Bounding an observable with 2-RDM conditions: 6 electrons in 6 orbitals of aniline with its C6–H13 bond stretched to 1.25 Å

Aniline (C₆H₇N, SMILES Nc1ccccc1, with its heavy atoms numbered from the left), with its C6–H13 bond stretched from 1.08 to 1.25 Å. Bond lengths in Å: C2–C3, C4–C5, C5–C6 1.39; C3–C4, C6–C7 1.38. We keep 6 electrons in 6 localized RHF/6-31G orbitals, and freeze the other 44. Filled in the mean field: 1 = σ(C6–H13), 2 = π(C2–C3–C4), 3 = πx(C4–C5–C6). Empty: 4 = πx*(C5–C6–C7), 5 = πx*(C3–C4–C5), 6 = σ*(C6–H13).

H = Σ h_pq E_pq + ½ Σ (pq|rs)(E_pq E_rs − δ_qr E_ps), where E_pq = a_p†a_q + b_p†b_q, and a and b annihilate up and down electrons. Our bounds are for this finite model, defined by these rounded integrals, with h_pq = h_qp, (pq|rs) = (qp|rs) = (rs|pq) and all others zero. Repulsion integrals under 8 were replaced by their mean field. All energies are in millihartree.
h11 = −2129, h22 = −1616, h33 = −1813, h44 = −1507, h55 = −1344, h66 = −1450, h16 = −164, h23 = −26, h24 = −81, h25 = 36, h34 = 86, h35 = −42, h45 = 3
(11|11) = 633, (11|22) = 170, (11|33) = 274, (11|44) = 381, (11|55) = 189, (11|66) = 608, (22|22) = 401, (22|33) = 254, (22|44) = 231, (22|55) = 355, (22|66) = 174, (33|33) = 397, (33|44) = 347, (33|55) = 347, (33|66) = 278, (44|44) = 443, (44|55) = 267, (44|66) = 389, (55|55) = 442, (55|66) = 192, (66|66) = 628
(14|14) = 24, (16|16) = 163, (23|23) = 26, (24|24) = 22, (25|25) = 73, (34|34) = 69, (35|35) = 69, (45|45) = 31, (46|46) = 20
(11|23) = −30, (11|24) = 51, (11|25) = −8, (11|34) = −72, (11|35) = 32, (11|45) = 13, (22|16) = 27, (22|23) = 16, (22|24) = −40, (22|25) = 40, (22|35) = −43, (22|45) = −24, (33|16) = 55, (33|23) = 14, (33|24) = 18, (33|25) = −42, (33|34) = 39, (33|35) = 39, (33|45) = 51, (44|16) = 97, (44|23) = −24, (44|24) = 43, (44|25) = −8, (44|34) = −42, (44|35) = 45, (44|45) = 18, (55|16) = 30, (55|23) = 49, (55|24) = −22, (55|25) = −39, (55|34) = 45, (55|35) = −42, (55|45) = 18, (66|23) = −30, (66|24) = 52, (66|25) = −8, (66|34) = −74, (66|35) = 32, (66|45) = 14
(13|14) = −12, (13|46) = −10, (14|36) = −10, (14|46) = 20, (16|23) = −9, (16|24) = 17, (16|34) = −28, (23|24) = −8, (23|25) = −25, (23|34) = 18, (23|35) = −25, (24|25) = −18, (24|34) = −18, (24|35) = 12, (24|45) = 8, (25|34) = −10, (25|35) = 18, (25|45) = −22, (34|35) = 19, (34|45) = 26, (35|45) = 26, (36|46) = −10

We want two-sided bounds on A = d1, the probability that σ(C6–H13) is doubly occupied, in the lowest singlet. Which conditions matter for it? The variational 2-RDM (two-electron reduced density matrix) lower bound, or bootstrap, is a semidefinite program. Its unknowns are the one- and two-body moments (expectation values), and it minimizes ⟨H⟩ under conditions that the true state meets. The moments that it finds, the minimizer, need not be those of any state. They can be taken real, and averaged over spin rotations and the changes of orbitals' signs that leave H unchanged. We start with the sum rules ⟨N⟩ = 6, ⟨E_pq N⟩ = 6⟨E_pq⟩ and ⟨S²⟩ = 0, and with ⟨O†O⟩ ≥ 0 for every O that removes two electrons (the P condition), adds two (Q) or moves one (G). To bound A, we minimize ⟨A⟩ or ⟨−A⟩ instead, with the ceiling ⟨H⟩ ≤ −6987.77, which is just above the energy of CISD (up to two electrons moved from 222000). We build several such CI states with the help of the exact eigenvector, and pick one with a small error. At each step we try further conditions, going on to larger ones, up to a limit, if none gains much. We shortlist them by their results, and from that list keep the cheapest that narrows the range at least two thirds as much as the best. Tables also give the gain in the energy bound.

For orbital 1, say, α1 = a1†a1, β1 = b1†b1, α1′ = 1 − α1, n1 = E11, m1 = 2 − n1, S1 is its spin, and z1, s1 and d1 project on zero, single and double occupation. A configuration lists the number of electrons in each orbital. We compare with a trial state, here the lowest singlet eigenvector, at −6989.070. Its main configurations, with their weights rounded down, are 222000 95.7%, 022002 1.2%, 202020 0.70%, 220200 0.54%, 220020 0.38%, 202110 0.24%. Numbers are computed in floating point unless they are called proved. Proved bounds are rounded outwards. Unproved energies and gains can be off by 1 in their last digit, as we round them so that they add up. Working uses the printed numbers, an expectation value given without working uses the unrounded moments, and a 0 may be a small number rounded.

The trial state has ⟨A⟩ = 0.9849. Adding λA to H, made Hermitian, would change its energy by λ⟨A⟩ − ½χλ² to second order, with χ = 0.0212 per hartree. So actual states with a small extra energy g can shift ⟨A⟩ by about √(2χg). P, Q and G bound the energy by −6993.522, which is g = 5.752 below the ceiling, and that suggests a range of ±0.0156. Diagonalizing H + λA for all λ shows that actual singlet states within that g shift it by −0.0197 and +0.0116 at most.

Step 1. The range is 0.9624 to 0.9958, a width of 0.0334. We always look at the end that is further from the trial state's value. Here that is the lower end, the minimizer of ⟨A⟩. We show a few of the moments, rounded, in units of 10⁻⁴. We mostly pick ones that differ a lot from the trial state's, or that A or a test below depends on.
moment | meaning | trial state | minimizer
d1 | σ(C6–H13) doubly occupied | 9849 | 9624
d6 | σ*(C6–H13) doubly occupied | 129 | 246
m1 | holes in σ(C6–H13) | 283 | 625
n6 | electrons in σ*(C6–H13) | 278 | 547
m1n6 | holes in σ(C6–H13) times electrons in σ*(C6–H13) | 536 | 1067
E61² | a pair from σ(C6–H13) to σ*(C6–H13) | −2255 | −3032
E31E64 | electrons from σ(C6–H13) to πx(C4–C5–C6) and from πx*(C5–C6–C7) to σ*(C6–H13) | 137 | 420
Against the trial state, the minimizer changes the terms of H that move no electrons by +27.24. Among the others, it saves most on moving a pair from σ(C6–H13) to σ*(C6–H13) (−12.66).
With K = n4 + n5 + n6 electrons excited, ⟨K(K − 1)⟩/⟨K⟩ would be 1 for double excitations alone. It is 1.04 in the trial state and 1.90 in the minimizer, whose excitations come in larger bunches.

To find the numbered tests, we scan thousands of simple inequalities at the minimizer, and pick a few that it breaks, favouring short ones with a large estimated gain.

Erdahl's T2 condition is ⟨O†O + OO†⟩ ≥ 0 for any sum O of products of a creator followed by two annihilators. The three-body terms cancel.
(1) This tests the amplitude for moving two electrons from σ(C6–H13) and πx*(C5–C6–C7) to πx(C4–C5–C6) and σ*(C6–H13) with the T2 operators u = b3†a3a4, v = b1†a3a6 and w = b4†a2a3, writing (u,v) for ⟨u†v + vu†⟩.
(u,u) = ⟨α3β3′α4 + α3′β3α4′⟩ = ⟨½ m3 − z3 + ⅔ S3·S4⟩ = ½(366) − 151 + ⅔(−26) ≈ 14.7
(v,v) = ⟨β1′α3α6 + β1α3′α6′⟩ = ⟨½ m3 − ¼ m1m3 + ¼ m1n6 − ¼ m3n6 + ⅓ S1·S3 + ⅓ S1·S6 + ⅓ S3·S6⟩ = ½(366) − ¼(262) + ¼(1067) − ¼(188) + ⅓(−36) + ⅓(−16) + ⅓(18) ≈ 326
(w,w) = ⟨α2α3β4′ + α2′α3′β4⟩ = ⟨1 − ½ m2 − ½ m3 − ½ n4 + ¼ m2m3 + ¼ m2n4 + ¼ m3n4 + ⅓ S2·S3 + ⅓ S2·S4 + ⅓ S3·S4⟩ = 10000 − ½(350) − ½(366) − ½(412) + ¼(206) + ¼(296) + ¼(538) + ⅓(0) + ⅓(−28) + ⅓(−26) = 9678
(u,v) = ⟨−a6†b3†b1a4⟩ = ⟨−⅓ E31E64 − ⅙ E61E34⟩ = −⅓(420) − ⅙(−245) ≈ −99
(u,w) = ⟨a4†b4†b3a2⟩ = ⟨½ E42E43⟩ = ½(776) = 388
(v,w) = ⟨a6†b4†b1a2⟩ = ⟨⅓ E41E62 + ⅙ E61E42⟩ = ⅓(669) + ⅙(−891) = 74.5
For O = 20u + 6v − w, (O,O) = 400(14.7) + 36(326) + 9678 + 240(−99) − 40(388) − 12(74.5) = −12880, which is impossible. The trial state gives 11208.

(2) X = m1 − n6, or 2 less the electrons in σ(C6–H13) and σ*(C6–H13), takes integer values, so X² ≥ X.
⟨X⟩ = ⟨m1 − n6⟩ = 625 − 547 = 78
⟨X²⟩ = ⟨m1 + n6 + 2 z1 + 2 d6 − 2 m1n6⟩ = 625 + 547 + 2(249) + 2(246) − 2(1067) = 28
⟨½X(X − 1)⟩ = ½(28) − ½(78) = −25, which is impossible. The trial state gives 2.3.

(3) An odd number of electrons in πx*(C5–C6–C7) leaves a net spin. With Y = n4 − 1 and T = S4 + 2 S6, Y + 2Tz is odd, so its square is at least 1, and averaging over rotations gives 3Y² + 4T² ≥ 3.
⟨Y²⟩ = ⟨1 − n4 + 2 d4⟩ = 10000 − 412 + 2(127) = 9842
⟨T²⟩ = ⟨¾ s4 + 3 s6 + 4 S4·S6⟩ = ¾(158) + 3(55) + 4(−64) = 27.5
⟨3Y² + 4T² − 3⟩ = 3(9842) + 4(27.5) − 30000 = −364, which is impossible. The trial state gives 87.

T1 is like T2, but for products of three annihilators. Braces limit O to some orbitals. Three sets in braces give the orbitals for each of O's three factors. Doublet or quartet limits O to that spin. We can ask that a few orbitals have a positive reduced density matrix, with only the electron numbers and spins that the other orbitals can complete. Its higher moments are new unknowns, shared with any other condition on those orbitals. The Brillouin conditions are ⟨[H, E_pq]⟩ = 0, which holds in any eigenstate.
A condition's cost is its number of Lagrange multipliers: one for an equation or inequality, and r(r + 1)/2 for each spin block with r rows, which makes 2034 for P, Q and G.
To search for good orbitals for a type of condition, we estimate the gains of many choices for the end that we look at, solve with up to three of the most promising, and list the best for that end. Other candidates may just take the orbitals of a numbered test. In all we solve with 15 conditions, and list 10. From a long list like this one we also drop some at random, but never the best of all for that end.
condition | cost | energy gain | least ⟨A⟩ | greatest ⟨A⟩ | width
(2) alone | 1 | 0.000 | 0.9631 | 0.9958 | 0.0327
(1) alone | 1 | 0.163 | 0.9632 | 0.9958 | 0.0326
(3) alone | 1 | 0.028 | 0.9627 | 0.9958 | 0.0331
density matrix of {4,6} | 15 | 0.028 | 0.9627 | 0.9958 | 0.0331
density matrix of {1,6} | 15 | 0.039 | 0.9632 | 0.9958 | 0.0326
Brillouin conditions | 15 | 0.000 | 0.9624 | 0.9958 | 0.0334
T1 on {1,4,6} | 37 | 0.951 | 0.9657 | 0.9955 | 0.0298
T1 on {3}{2,4,5}{2,3,4,5} | 84 | 1.240 | 0.9654 | 0.9950 | 0.0296
T2 on {1,3,4}†{3}{2,4,6} | 216 | 0.221 | 0.9633 | 0.9958 | 0.0325
quartet T2 on {2,3,4,5} | 300 | 2.044 | 0.9660 | 0.9944 | 0.0284
The Brillouin conditions close 0% of the energy gap, and 0% of the range. We keep T1 on {1,4,6}.

Step 2. We look at the lower end, the minimizer of ⟨A⟩.
moment | meaning | trial state | minimizer
d1 | σ(C6–H13) doubly occupied | 9849 | 9657
m1 | holes in σ(C6–H13) | 283 | 608
m1n6 | holes in σ(C6–H13) times electrons in σ*(C6–H13) | 536 | 1083
E61² | a pair from σ(C6–H13) to σ*(C6–H13) | −2255 | −3104
E31E64 | electrons from σ(C6–H13) to πx(C4–C5–C6) and from πx*(C5–C6–C7) to σ*(C6–H13) | 137 | 382
⟨K(K − 1)⟩/⟨K⟩ is 1.81, against 1.04 in the trial state.

(4) An odd number of electrons in σ(C6–H13), π(C2–C3–C4) and σ*(C6–H13) leaves a net spin. With Y = m1 + m2 − n6 − 1 and T = S1 + S2 + S6, Y + 2Tz is odd, so 3Y² + 4T² ≥ 3.
⟨Y²⟩ = ⟨1 − m1 − m2 + 3 n6 + 2 z1 + 2 z2 + 2 d6 + 2 m1m2 − 2 m1n6 − 2 m2n6⟩ = 10000 − 608 − 353 + 3(567) + 2(265) + 2(127) + 2(250) + 2(213) − 2(1083) − 2(222) = 9840
⟨T²⟩ = ⟨¾ s1 + ¾ s2 + ¾ s6 + 2 S1·S2 + 2 S1·S6 + 2 S2·S6⟩ = ¾(78) + ¾(98) + ¾(68) + 2(−42) + 2(−20) + 2(11) = 81
⟨3Y² + 4T² − 3⟩ = 3(9840) + 4(81) − 30000 = −156, which is impossible. The trial state gives 44.

(5) This tests the amplitude for moving two electrons from σ(C6–H13) and πx*(C5–C6–C7) to πx(C4–C5–C6) and σ*(C6–H13) with the T2 operators u = b3†a3a4, v = b1†a3a6 and w = b3†a2a4.
(u,u) = ⟨α3β3′α4 + α3′β3α4′⟩ = ⟨½ m3 − z3 + ⅔ S3·S4⟩ = 2
(v,v) = ⟨β1′α3α6 + β1α3′α6′⟩ = ⟨½ m3 − ¼ m1m3 + ¼ m1n6 − ¼ m3n6 + ⅓ S1·S3 + ⅓ S1·S6 + ⅓ S3·S6⟩ = 346
(w,w) = ⟨α2β3′α4 + α2′β3α4′⟩ = ⟨½ m2 − ¼ m2m3 − ¼ m2n4 + ¼ m3n4 + ⅓ S2·S3 + ⅓ S2·S4 + ⅓ S3·S4⟩ = 155
(u,v) = ⟨−a6†b3†b1a4⟩ = ⟨−⅓ E31E64 − ⅙ E61E34⟩ = −87
(u,w) = ⟨−a3†a2 + a3†a2β3′ + a3†a2α4⟩ = ⟨−½ E32 + ½ m3E32 + ⅙ E32n4 − ⅙ E42E34⟩ = 40
(v,w) = 0
For O = 4u + v − w, (O,O) = 16(2) + 346 + 155 + 8(−87) − 8(40) − 2(0) = −483, which is impossible. The trial state gives 335.

We solve with 22 conditions, and list 10.
condition | cost | energy gain | least ⟨A⟩ | greatest ⟨A⟩ | width
(5) alone | 1 | 0.194 | 0.9665 | 0.9954 | 0.0289
(5) with any coefficients | 6 | 0.199 | 0.9665 | 0.9954 | 0.0289
Brillouin conditions | 15 | 0.004 | 0.9658 | 0.9954 | 0.0296
(4) for every choice of orbitals | 20 | 0.019 | 0.9658 | 0.9954 | 0.0296
density matrix of {1,2,6} | 105 | 0.104 | 0.9658 | 0.9954 | 0.0296
T2 on {3,4,5}†{2,3}{4,5} | 378 | 0.731 | 0.9674 | 0.9948 | 0.0274
density matrices of {2,3,4}, {2,3,5}, {2,4,5} and {3,4,5} | 420 | 1.804 | 0.9716 | 0.9939 | 0.0223
T2 on {2,4,5} | 423 | 0.390 | 0.9668 | 0.9951 | 0.0283
T1 on {1,2,3,4,5} | 875 | 2.040 | 0.9720 | 0.9937 | 0.0217
T2 on {2,3,4,5}†{2,3}{3,4,5} | 1200 | 1.665 | 0.9697 | 0.9940 | 0.0243
We keep the density matrices of {2,3,4}, {2,3,5}, {2,4,5} and {3,4,5}.

Step 3. We look at the lower end, the minimizer of ⟨A⟩.
moment | meaning | trial state | minimizer
d1 | σ(C6–H13) doubly occupied | 9849 | 9716
m1 | holes in σ(C6–H13) | 283 | 541
z1 | σ(C6–H13) empty | 131 | 256
m1n6 | holes in σ(C6–H13) times electrons in σ*(C6–H13) | 536 | 1012
E61² | a pair from σ(C6–H13) to σ*(C6–H13) | −2255 | −3034
⟨K(K − 1)⟩/⟨K⟩ is 1.86, against 1.04 in the trial state.

(6) This tests the amplitude for moving two electrons from σ(C6–H13) and πx*(C5–C6–C7) to πx(C4–C5–C6) and σ*(C6–H13) with the T2 operators u = b1†a1a6 and v = b3†a1a4.
(u,u) = ⟨α1β1′α6 + α1′β1α6′⟩ = ⟨½ m1 − z1 + ⅔ S1·S6⟩ = ½(541) − 256 + ⅔(−15) = 4.5
(v,v) = ⟨α1β3′α4 + α1′β3α4′⟩ = ⟨½ m1 − ¼ m1m3 − ¼ m1n4 + ¼ m3n4 + ⅓ S1·S3 + ⅓ S1·S4 + ⅓ S3·S4⟩ = ½(541) − ¼(196) − ¼(199) + ¼(397) + ⅓(−25) + ⅓(10) + ⅓(−18) = 260
(u,v) = ⟨−a6†b3†b1a4⟩ = ⟨−⅓ E31E64 − ⅙ E61E34⟩ = −⅓(332) − ⅙(−205) = −76.5
For O = 5u + v, (O,O) = 25(4.5) + 260 + 10(−76.5) = −392.5, which is impossible. The trial state gives 37.

(7) This tests the amplitude for moving two electrons from σ(C6–H13) and πx*(C5–C6–C7) to πx(C4–C5–C6) and σ*(C6–H13) with the T2 operators u = E46a1, v = E31a1 and w = E41a6.
(u,u) = ⟨n6 + ½ m1n4 − ½ m1n6 − ½ n4n6 − 2 S4·S6⟩ = 58
(v,v) = ⟨½ m3 + z1 − ½ m1m3⟩ = 320
(w,w) = ⟨n6 + ½ m1n4 − ½ m1n6 − ½ n4n6 − 2 S1·S4⟩ = 7
(u,v) = ⟨½ E31E64⟩ = 166
(u,w) = ⟨−½ n6 − ¼ m1n4 + ¼ m1n6 + ¼ n4n6 + S1·S4 − S1·S6 + S4·S6⟩ = −5
(v,w) = ⟨−½ E31E64 − ½ E61E34⟩ = −64
For O = 2u − v − w, (O,O) = 4(58) + 320 + 7 − 4(166) − 4(−5) + 2(−64) = −213, which is impossible. The trial state gives 126.

T2′ extends T2 by letting each of its two squares add its own single annihilators, on any of the same orbitals, to O.
We solve with 28 conditions, and list 10.
condition | cost | energy gain | least ⟨A⟩ | greatest ⟨A⟩ | width
(7) with any coefficients | 6 | 0.356 | 0.9720 | 0.9936 | 0.0216
Brillouin conditions | 15 | 0.004 | 0.9716 | 0.9939 | 0.0223
T2 on {3,4}†{1}{1,6} | 24 | 0.373 | 0.9720 | 0.9936 | 0.0216
T2 on {1,3}†{1}{4,6} | 46 | 0.891 | 0.9724 | 0.9926 | 0.0202
T2′ on {1,3,4,6}†{1,6}{4,6} | 744 | 0.966 | 0.9730 | 0.9924 | 0.0194
density matrix of {1,3,4,6} | 860 | 1.222 | 0.9742 | 0.9920 | 0.0178
T1 on {1,2,3,4}{1,2,3,4}{2,3,4,5,6} | 1514 | 1.059 | 0.9737 | 0.9925 | 0.0188
T2′ on {1,3,4,6}†{1,6}{1,3,4,6} | 1806 | 1.127 | 0.9736 | 0.9922 | 0.0186
all of T1 | 2695 | 1.323 | 0.9745 | 0.9919 | 0.0174
T2′ on {1,3,4,5,6}†{1,4,6}{1,3,4,6} | 4120 | 1.165 | 0.9738 | 0.9921 | 0.0183
We keep the density matrix of {1,3,4,6}.

For comparison, we add whole conditions to P, Q and G in place of ours.
condition | cost | energy gap | width | width with the Brillouin conditions too
all of T1 | 2695 | 0.407 | 0.0177 | 0.0177
all of T2′ | 30201 | 0.046 | 0.0152 | 0.0152

For the conditions that we kept, the Lagrange multipliers write A and −A as constants plus terms with nonnegative expectation values (sum-of-squares certificates, too long to print). Rounding them and the trial state, checking in exact arithmetic and rounding the result outwards proves 0.9741 ≤ ⟨A⟩ ≤ 0.9920.